A Lovász matrix for a compass model on a pentagon

Each site has a spin ½ with Pauli matrices X, Y, Z, and a string is a product of these. Enclose the lowest eigenvalue E₀ of
  (a) H = X₁X₂ + 2Z₁Z₅ + 2Z₂Z₃ + Y₃Y₄ + X₄X₅
  (b) H = 2Z₁Z₂ + 2X₁X₅ + 2Y₂Y₃ + 2X₃X₄ + Z₄Z₅

Bounds are rounded outwards (lower ones down, upper ones up). Percentages come from the rounded numbers as printed.

(a) These terms anticommute:
  X₁X₂ with Z₁Z₅, Z₂Z₃
  Z₁Z₅ with X₄X₅
  Z₂Z₃ with Y₃Y₄
  Y₃Y₄ with X₄X₅
On any set of mutually anticommuting strings P, Σ⟨P⟩² ≤ 1, because the operator Σ⟨P⟩P has the mean Σ⟨P⟩² and squares to that same number. These inequalities can be added with weights. The weighted sets
  1 × {X₁X₂, Z₂Z₃}
  2 × {Z₂Z₃, Y₃Y₄}
  1 × {X₁X₂, Z₁Z₅}
  2 × {Z₁Z₅, X₄X₅}
add up to 2⟨X₁X₂⟩² + 3⟨Z₁Z₅⟩² + 3⟨Z₂Z₃⟩² + 2⟨Y₃Y₄⟩² + 2⟨X₄X₅⟩² ≤ 6. By Cauchy–Schwarz, with each squared coupling divided by its coefficient in that sum,
  ⟨H⟩² ≤ 6·(1/2 + 4/3 + 4/3 + 1/2 + 1/2) = 25,
so E₀ ≥ −5.

The strings Z₁Z₅, X₄X₅, Y₃Y₄, Z₂Z₃, X₁X₂ form an odd cycle in which only neighbours anticommute, so such sets need not be optimal. Write H = Σ hₖPₖ, in the order of H's terms. For a real symmetric N ⪰ 0, the operator Σ NₖₗPₖPₗ is a sum of squares, and the entries of anticommuting pairs drop out of it. With Nₖₗ = −hₖhₗ for commuting pairs, take N =
  [1, 0, 0, −1, −1]
  [0, 4, −4, −2, 2]
  [0, −4, 4, 2, −2]
  [−1, −2, 2, 2, 0]
  [−1, 2, −2, 0, 2]
It is positive semidefinite, since
  xᵀNx = (x₁ − x₄ − x₅)² + (−2x₂ + 2x₃ + x₄ − x₅)².
All cross terms cancel in H² + Σ NₖₗPₖPₗ = 11 + 13. So H² ≤ 24 and E₀ ≥ −2√6 ≥ −4.8990.

For an upper bound, start from the uniform mixture with Z₂Z₃ = Z₁Z₅ = −1. With c = cos θ and s = sin θ, U = exp(iθG/2) has U†PU = cP + i·sPG if P anticommutes with G. Apply U in turn for
  G = Z₂X₃Y₄, c₁ = 15/17, s₁ = 8/17
  G = Z₁X₄Y₅, c₂ = 12/13, s₂ = −5/13
  G = Y₁X₂Z₅, c₃ = 40/41, s₃ = −9/41
Only products of the fixed strings have nonzero means in the starting state, so ⟨X₁X₂⟩ = c₂s₃ = −108/533, ⟨Z₁Z₅⟩ = −c₂c₃ = −480/533, ⟨Z₂Z₃⟩ = −c₁c₃ = −600/697, ⟨Y₃Y₄⟩ = −s₁c₂ = −96/221, ⟨X₄X₅⟩ = s₂c₃ = −200/533. This gives ⟨H⟩ = −108/533 + 2·(−480/533) + 2·(−600/697) − 96/221 − 200/533 ≤ −4.5350.

Hence −4.8990 ≤ E₀ ≤ −4.5350, a gap of 8.0% of the trial energy's depth below the spectrum's mean (at 0). Numerically (uncertified) E₀ ≈ −4.6041, so the lower bound has 81% of the slack.

(b) These terms anticommute:
  Z₁Z₂ with X₁X₅, Y₂Y₃
  X₁X₅ with Z₄Z₅
  Y₂Y₃ with X₃X₄
  X₃X₄ with Z₄Z₅
The weighted sets
  1 × {Z₁Z₂, Y₂Y₃}
  3 × {Y₂Y₃, X₃X₄}
  3 × {Z₁Z₂, X₁X₅}
  1 × {X₃X₄, Z₄Z₅}
  1 × {X₁X₅, Z₄Z₅}
add up to 4⟨Z₁Z₂⟩² + 4⟨X₁X₅⟩² + 4⟨Y₂Y₃⟩² + 4⟨X₃X₄⟩² + 2⟨Z₄Z₅⟩² ≤ 9. By Cauchy–Schwarz,
  ⟨H⟩² ≤ 9·(4/4 + 4/4 + 4/4 + 4/4 + 1/2) = 81/2,
so E₀ ≥ −9√2/2 ≥ −6.3640.

The strings X₁X₅, Z₄Z₅, X₃X₄, Y₂Y₃, Z₁Z₂ form an odd cycle in which only neighbours anticommute, so such sets need not be optimal. With Nₖₗ = −hₖhₗ for commuting pairs, take N =
  [4, 2, 0, −4, −2]
  [2, 5, −4, −4, 1]
  [0, −4, 4, 2, −2]
  [−4, −4, 2, 5, 1]
  [−2, 1, −2, 1, 2]
It is positive semidefinite, since
  xᵀNx = (2x₁ + x₂ − 2x₄ − x₅)² + (−2x₂ + 2x₃ + x₄ − x₅)².
All cross terms cancel in H² + Σ NₖₗPₖPₗ = 17 + 20. So H² ≤ 37 and E₀ ≥ −√37 ≥ −6.0828.

For an upper bound, take these blocks side by side (unnormalized, with Z = 1 on ↑):
  5|↑↓⟩ − 2|↓↑⟩ on sites 1 and 5, with ⟨Z₁⟩ = 21/29, ⟨Z₅⟩ = −21/29, ⟨X₁X₅⟩ = −20/29
  2|↑↑↑⟩ + |↑↓↑⟩ − 3|↓↑↑⟩ − 3|↓↑↓⟩ + 5|↓↓↑⟩ + 2|↓↓↓⟩ on sites 2, 3 and 4, with ⟨Z₂⟩ = ⟨X₃X₄⟩ = −21/26, ⟨Z₄⟩ = 1/2, ⟨Y₂Y₃⟩ = −1/2
A term's mean is the product of its parts' means in the blocks. This gives ⟨H⟩ = 2·(21/29)·(−21/26) + 2·(−20/29) + 2·(−1/2) + 2·(−21/26) + (1/2)·(−21/29) = −4167/754 ≤ −5.5265.

Hence −6.0828 ≤ E₀ ≤ −5.5265, a gap of 10% of the trial energy's depth below the spectrum's mean (at 0). Numerically E₀ ≈ −5.6539, so the lower bound has 77% of the slack.